Closed-walk bounds for the Kitaev model on a bond-depleted kagome lattice, K = (3, 3, 2, 1)

Spins 1/2, with their three Pauli matrices Γ, sit on an infinite kagome lattice with 1/3 of its bonds removed. Its 2D cell has six sites (A1, A2, B1, B2, C1, C2), and C1(1,0) is C1 shifted by (1,0) cells. Each cell's eight bonds form four symmetry classes:
class 1, K₁ = 3: A1–B2, A2–B1 (making dimers)
class 2, K₂ = 3: B1–C1(1,0), B2–C2(−1,1) (making dimers)
class 3, K₃ = 2: A1–C1, A2–C2 (making dimers)
class 4, K₄ = 1: A1–B1, A2–B2(0,−1) (making dimers)
A site uses a different Γ for each of its bonds in H = Σ K ΓᵢΓⱼ. Bound the ground-state energy per site, e, without assuming a flux sector.

Bounds are rounded outwards (lower ones down, upper ones up), and any percentage after “over” down. Gaps come from the printed bounds.

Kitaev's mapping turns H into free Majorana fermions with conserved bond signs uᵢⱼ = −uⱼᵢ = ±1. For the best signs, e = −⟨|ε|⟩/2, averaged over the eigenvalues ε of Mᵢⱼ = iKuᵢⱼ. Row sums show |ε| ≤ 7. The moments μₙ = ⟨εⁿ⟩ count closed walks, and odd loops cancel against their reverses. Let w₁, w₂ be the mean product of iu around these loops, from −1 (π flux) to 1:
w₁: A1–B1–A2–B2(0,−1)–C2(−1,0)–A2(−1,0)–B1(−1,0)–C1, two octagons a cell
w₂: A1–B1–A2–C2–B2(1,−1)–A2(1,0)–B1(1,0)–A1(1,0)–B2(1,0)–C2(0,1)–A2(0,1)–B2, two dodecagons a cell
With ΣK² = 14 at A1, 19 at B1 and 13 at C1,
  μ₂ = 46/3
  μ₄ = 1094/3
  μ₆ = 28978/3
  μ₈ = 812582/3 + 1728w₁
  μ₁₀ = 23654506/3 + 170640w₁
  μ₁₂ = 706985210/3 + 10844928w₁ + 23328w₂

Cauchy–Schwarz gives e ≥ −√μ₂/2 ≥ −1.9579. An even polynomial that touches t = |ε| from above at 2 and 5 uses more:
  5900 + 2211t² − 68t⁴ + t⁶ − 6860t = (t − 2)²(t − 5)²(59 + 14t + t²) ≥ 0.
Averaging gives 6860⟨|ε|⟩ ≤ 24664 for any flux. So e ≥ −3083/1715 > −1.7977.

For a trial sector, take u = 1 along each bond as listed, but −1 on A2–B1, repeated in every cell. Then w₁ = −1 and w₂ = 1, and this sector has μ₄ = 1094/3 and μ₆ = 28978/3. Hölder's inequality gives e ≤ −√(μ₂³/μ₄)/2 ≤ −1.5720, and polynomials under |ε| of degree 8, 12, 16, 20 and 60 give −1.6769, −1.7125, −1.7296, −1.7349 and −1.7472. An uncertified band sum is −1.7481.

Any even polynomial above |ε| on [0, 7] bounds e from below once every loop is given its worst flux. A linear program picks one of each degree, and Sturm's theorem checks it. The last two columns describe the uncertified optimum, and like the gap they use the loop relations.
degree | loop types | e ≥ | with loop relations | relative gap to −1.7472 | touches at t | w₁, w₂
2 | 0 | −1.9579 | −1.9579 | 12% | 3.9 | –
4 | 0 | −1.8797 | −1.8797 | 7.6% | 3.4, 7.0 | –
6 | 0 | −1.7951 | −1.7951 | 2.7% | 2.1, 5.2 | –
8 | 1 | −1.7850 | −1.7850 | 2.2% | 1.9, 5.1, 7.0 | −1
10 | 1 | −1.7622 | −1.7622 | 0.86% | 1.3, 4.0, 5.5 | −0.72
12 | 2 | −1.7605 | −1.7602 | 0.74% | 1.3, 3.8, 5.4, 7.0 | −1, 1
14 | 4 | −1.7567 | −1.7567 | 0.54% | 1.1, 3.4, 4.6, 5.5 | −0.98, 1
16 | 7 | −1.7559 | −1.7559 | 0.50% | 1.1, 3.2, 4.3, 5.5, 7.0 | −1, 1
18 | 15 | −1.7543 | −1.7534 | 0.35% | 1.0, 2.5, 3.9, 5.2, 5.6 | −0.94, 1
20 | 30 | −1.7533 | −1.7527 | 0.31% | 0.9, 2.3, 3.9, 5.1, 5.5, 7.0 | −0.96, 1
Two loops of type 1 merge into one of type 2, whose sign is their product. That relation requires −2w₁ − w₂ ≤ 1. Without the relations, the optimum at degree 12 has w₁ = −1 and w₂ = −1, which makes the left side 3.

The best lower bound is the table's entry for degree 20 with loop relations, from a separate polynomial that isn't printed. So −1.7527 ≤ e ≤ −1.7472. At degree 20 with the loop relations, w₁ ≥ 0.59 would force e ≥ −1.7471, so over 20% of those octagons have π flux. The 0.0055 between the bounds is too wide for this energy argument to fix the sign of w₁ or w₂.